Charge transfer with three strictly correlated electrons on 7 sites of a body-centred cubic lattice

A finite lattice model has three electrons, at most one per site. With coordinates in units of 1/√3, the sites are A (2,3,0), B (1,0,1), C (1,2,1), D (3,2,1), E (1,4,1), F (0,1,2), G (2,1,2). The softened Coulomb pair energy 120/√(r² + 2) is rounded to w = 69, 66, 56, 50, 49, 44 at squared distances r² = 1, 4/3, 8/3, 11/3, 4, 16/3. For 0 ≤ x ≤ 0.9 the mean occupations are ρ = A 0.6, B 0.2, C 0.9 − x, D 0.2, E 0.4, F 0.7, G x. A plan is a mixture of configurations (lists of occupied sites) with these means, and V(x) is the least mean repulsion of any plan.

The pair energies are
   B  C  D  E  F  G
A 50 69 69 69 49 56
B    66 56 44 69 69
C       66 66 69 69
D          56 50 69
E             50 50
F                66

Lower bounds. For a potential u on the sites, let c be the least of repulsion minus summed u over the 35 configurations. Averaging over a plan gives V(x) ≥ c + Σ u_i ρ_i(x), a line of slope u_G − u_C. Each u below is optimal at the stated x, and a configuration that attains c is in brackets.
1. At x = 0, u = (21, 0, 34, 12, 12, 2, 9) has c = 185 − 55 = 130 (ABC) and Σuρ = 51.8 − 25x, so V ≥ 181.8 − 25x.
2. At x = 0.9, u = (12, 0, 22, 12, 4, 0, 19) has c = 175 − 35 = 140 (AEG) and Σuρ = 31 − 3x, so V ≥ 171 − 3x.
3. Lines 1 and 2 cross at x ≈ 0.49, where u = (12, 0, 25, 3, 3, 2, 9) has c = 185 − 37 = 148 (ABC) and Σuρ = 32.9 − 16x, so V ≥ 180.9 − 16x.
4. Lines 2 and 3 cross at x ≈ 0.76, where u = (9, 0, 22, 2, 1, 0, 9) has c = 163 − 10 = 153 (ABE) and Σuρ = 26 − 13x, so V ≥ 179 − 13x.
5. Lines 3 and 4 cross at x ≈ 0.63, where u = (10, 0, 23, 3, 1, 0, 9) has c = 185 − 33 = 152 (ABC) and Σuρ = 27.7 − 14x, so V ≥ 179.7 − 14x.

Upper bounds. At both ends, and wherever the highest line changes, a plan attains it:
x = 0: 0.6 ACF + 0.2 BCE + 0.1 CDE + 0.1 DEF costs 0.6·187 + 0.2·176 + 0.1·188 + 0.1·156 = 181.8.
Lines 1 and 3, x = 0.9/9 = 0.1: 0.5 ACF + 0.2 DEF + 0.1 ABC + 0.1 BCE + 0.1 CEG costs 0.5·187 + 0.2·156 + 0.1·185 + 0.1·176 + 0.1·185 = 179.3.
Lines 3 and 5, x = 1.2/2 = 0.6: 0.5 AFG + 0.2 DEF + 0.1 ABC + 0.1 BCE + 0.1 CEG costs 0.5·171 + 0.2·156 + 0.1·185 + 0.1·176 + 0.1·185 = 171.3.
Lines 5 and 4, x = 0.7: 0.6 AFG + 0.1 BCE + 0.1 BDE + 0.1 CEG + 0.1 DEF costs 0.6·171 + 0.1·176 + 0.1·156 + 0.1·185 + 0.1·156 = 169.9.
Lines 4 and 2, x = 8/10 = 0.8: 0.6 AFG + 0.1 BDE + 0.1 BEG + 0.1 CEG + 0.1 DEF costs 0.6·171 + 0.1·156 + 0.1·163 + 0.1·185 + 0.1·156 = 168.6.
x = 0.9: 0.6 AFG + 0.2 BEG + 0.1 DEF + 0.1 DEG costs 0.6·171 + 0.2·163 + 0.1·156 + 0.1·175 = 168.3.
Mixing neighbouring plans attains it in between, so V is exact throughout. Its greatest sag below its end-to-end chord is 1.5, and relative to that the largest gap was 235% with 2 lines, 26% with 3 and 4.4% with 4.

At a kink two potentials are optimal, so their difference stops a combination of counts n from fluctuating:
x | slope | in every optimal plan
0.1 | −25 → −16 | n(BFG) = 1
0.6 | −16 → −14 | n(BDG) = 1
0.7 | −14 → −13 | n(ACD) = 1
0.8 | −13 → −3 | 10n(DG) + 3n(AE) = 13
For any bias b between −13 and −3, V(x) − bx is least at x = 0.8.